A one-dimensional complex ABC with contact forces

The real line holds one particle A of mass 4 and charge −1, one particle B of mass 5 and charge −1 and one particle C of mass 5 and charge 6. H = Σpᵢ²/2mᵢ + Σgᵢⱼδ(xᵢ − xⱼ) over three pairs (ħ = 1), with the charges' products g(AB) = 1, g(AC) = −6 and g(BC) = −6. Is ABC stable, and where is the bottom E of its spectrum?

Decimal bounds, including those on the margin of stability, are rounded outwards (lower ones down, upper ones up). Percentages come from the printed bounds.

A pair of reduced mass μ has the cusp exp(−κ|x|), with κ = −μg: κ(AB) = −1 × 20/9 = −20/9, κ(AC) = 6 × 20/9 = 40/3 and κ(BC) = 6 × 5/2 = 15. So AC is bound at −½ × 40/3 × 6 = −40 and BC is bound at −½ × 15 × 6 = −45.

Hall–Post: the internal kinetic energy is the sum of the pairs' relative ones with weights (mᵢ + mⱼ)/14, and each weight divides that pair's energy. Dropping the AB repulsion leaves E ≥ −40/(9/14) − 45/(5/7) = −1127/9 ≥ −125.2223.

Barta: E is at least the least Hψ/ψ of any positive ψ. The product ψ of the three cusps cancels every δ, and decays in each gap at the rate a = Σκ of the pairs spanning it. With vᵢ = −∂ᵢ ln ψ/mᵢ, the three orderings up to reflection have
ordering | a | v | Hψ/ψ = −Σ½mv² | probability
ABC | 100/9, 85/3 | −25/9, −31/9, 17/3 | −1250/81 − 4805/162 − 1445/18 = −3385/27 | 23/94
ACB | 100/9, 115/9 | −25/9, −1/3, 23/9 | −1250/81 − 5/18 − 2645/162 = −865/27 | 51/94
BAC | 115/9, 85/3 | −23/9, −35/9, 17/3 | −2645/162 − 2450/81 − 1445/18 = −3425/27 | 10/47
The least value, in BAC, proves E ≥ −3425/27 ≥ −126.8519. The probabilities go as 1/Πa, and averaging gives E ≤ −31745/423 ≤ −75.0472.

The v need not be a gradient. Squaring ∂ᵢ + mᵢvᵢ proves E ≥ −max Σ½mv² whenever the separation speeds of two neighbours, before and after their exchange, add up to at least −2g: −2 for AB, 12 for AC and 12 for BC. The optimum rounds to this, with v reversed and negated in mirror images.
ordering | v | Σ½mv²
ABC | −2.2, −2.86, 4.63 | 83.72125
ACB | −4.56, −0.43, 4.08 | 83.66545
BAC | −1.95, −3.29, 4.58 | 83.59545
In ACB, for instance, AC has 4.13 + 7.87 = 12 with CAB and CB has 4.51 + 7.49 = 12 with ABC. Hence E ≥ −83.72125.

For an upper bound, let the rate in a gap depend freely on the two groups that it separates: a = 13.8 for A–BC, 15.7 for B–AC and 25.9 for C–AB.
ordering | probability | v | Σ½mv² | contacts Σga
ABC | 0.2834 | −3.45, −2.42, 5.18 | 105.5 | 13.8 − 155.4 = −141.6
ACB | 0.4675 | −3.45, −0.38, 3.14 | 48.82 | −82.8 − 94.2 = −177
BAC | 0.2491 | −3.14, −2.55, 5.18 | 104.7 | 15.7 − 155.4 = −139.7
The unrounded entries give E ≤ −78.8601, and sums of 3, 8 and 24 such functions give −79.5831, −80.2247 and −80.3542 (0.66 s).

Against E ≤ −80.3542, relative gaps are 56% for Hall–Post, 58% for Barta and 4.1% for the unrounded v, whose bound is −83.6630 (7 ms). Dropping the AB repulsion lowers that to −90.317. Uncertified, the optimum's multipliers (and the trial state) give probability 0.374 (0.437) to ACB, 0.329 (0.300) to ABC and 0.297 (0.263) to BAC, while ⟨δ⟩ is 5.80 (7.25) for AB, 13.62 (13.12) for AC and 15.23 (14.85) for BC.

Thresholds are −45 for A + BC, −40 for B + AC and 0 for C + AB. So ABC is stable, by at least 35.3542 and at most 38.6630, against A + BC.